Stability against breakup of a negative biexciton with hole mass 1 and electron masses 10, 10 and 1

Five point charges move in continuous three-dimensional space, with H = Σ pᵢ²/2mᵢ + Σᵢ<ⱼ qᵢqⱼ/rᵢⱼ and ħ = 1. Particles 1 to 5 have charges −1, −1, +1, +1, −1 and masses 10, 10, 1, 1, 1. E is the bottom of the spectrum, at zero total momentum, with identical particles symmetric in space. Labels such as 13 name groups of particles. Is there a bound state, and by how much?

All bounds are rounded outwards (lower ones down, upper ones up). Percentages come from the printed numbers and, except the first trial function's, are rounded down.

By the HVZ theorem the continuum starts at the lowest breakup into two fragments. A trial energy proves binding only against lower bounds on those. A fragment with no attraction counts as 0, and a pair with attraction −g/r and ν = 1/mᵢ + 1/mⱼ has −g²/(2ν). Triples are bounded below by a verified local energy (Barta) or by their pairs, and quadruples by a splitting into triples or by H₂'s clamped-nuclei curve. Upper bounds come from Gaussians or from their own breakups. Rounded outwards:
13, 14, 23, 24: g = 1, ν = 1.1, energy [−0.4545455, −0.4545454]
35, 45: g = 1, ν = 2, energy −0.25
123, 124: [−0.5032700, −0.5017992], at least 10% below its pair 13
134, 234: [−0.4799700, −0.4774810], at least 5.0% below its pair 13
135, 145, 235, 245: [−0.4552600, −0.4545454], not shown to be below its pair 13
345: [−0.2637950, −0.2620040], at least 4.8% below its pair 35
1234: [−1.0362343, −0.9798248]
1235, 1245: [−0.6071726, −0.5017992]
1345, 2345: [−0.8414838, −0.7359713]

The breakups, up to symmetry, are:
fragments | their charges | energy
1234 + 5 | 0, −1 | [−1.0362343, −0.9798248]
135 + 24 | −1, 0 | [−0.9098055, −0.9090908]
123 + 45 | −1, 0 | [−0.7532700, −0.7517992]
1345 + 2 | 0, −1 | [−0.8414838, −0.7359713]
1235 + 4 | −2, +1 | [−0.6071726, −0.5017992]
134 + 25 | +1, −2 | [−0.4799700, −0.4774810]
345 + 12 | +1, −2 | [−0.2637950, −0.2620040]
125 + 34 | −3, +2 | 0
The lowest is 1234 + 5.

A first trial function is exp(−Σ aᵢⱼrᵢⱼ²), with a₁₃ = a₁₄ = a₂₃ = a₂₄ = 0.10, a₃₅ = a₄₅ = 4.8×10⁻⁴ and the rest zero. Its kinetic energy is (3/2)Σaν ≈ (3/2)(4 × 0.10 × 1.1 + 2 × 4.8×10⁻⁴ × 2) ≈ 0.663. Each ⟨1/r⟩ is √(8/(πΩ)), where Ω is the pair's resistance in a network of conductances aᵢⱼ: Ω₁₂ = 10.00, Ω₁₃ = Ω₁₄ = Ω₂₃ = Ω₂₄ = 7.494, Ω₁₅ = Ω₂₅ = 1047, Ω₃₄ = 9.976, Ω₃₅ = Ω₄₅ = 1044. The potential energy is 0.5046 − 4 × 0.5829 + 2 × 0.04932 + 0.5052 − 2 × 0.04939 ≈ −1.322. The total, about −0.659, is 36% short of −1.0362343.

Sums of such Gaussians, symmetrized and with every aᵢⱼ locally optimized as a random search adds terms, under a growing cap on their widths, give in ball arithmetic the upper bounds U. Margins are relative, and rounded down.
Gaussians | U | margin below −1.0362343 | below −0.9798248 (no proof) | seconds
1 | −0.84948 | −18.1% | −13.4% | 0.1
4 | −0.95477 | −7.87% | −2.56% | 0.4
12 | −0.97615 | −5.80% | −0.376% | 1.1
35 | −0.9792838 | −5.50% | −0.0553% | 2.6
100 | −0.9797769 | −5.45% | −0.00489% | 7.0
300 | −0.9798237 | −5.45% | −1.13×10⁻⁴% | 34

The best U stays 1.1×10⁻⁶ above the fragments' upper bound, with ⟨r₃₅⟩ = 340 in the last trial state. So no binding is found, though these bounds don't exclude it. A separate splitting of H into triples gives E ≥ −1.4756, so the binding energy is at most 0.496.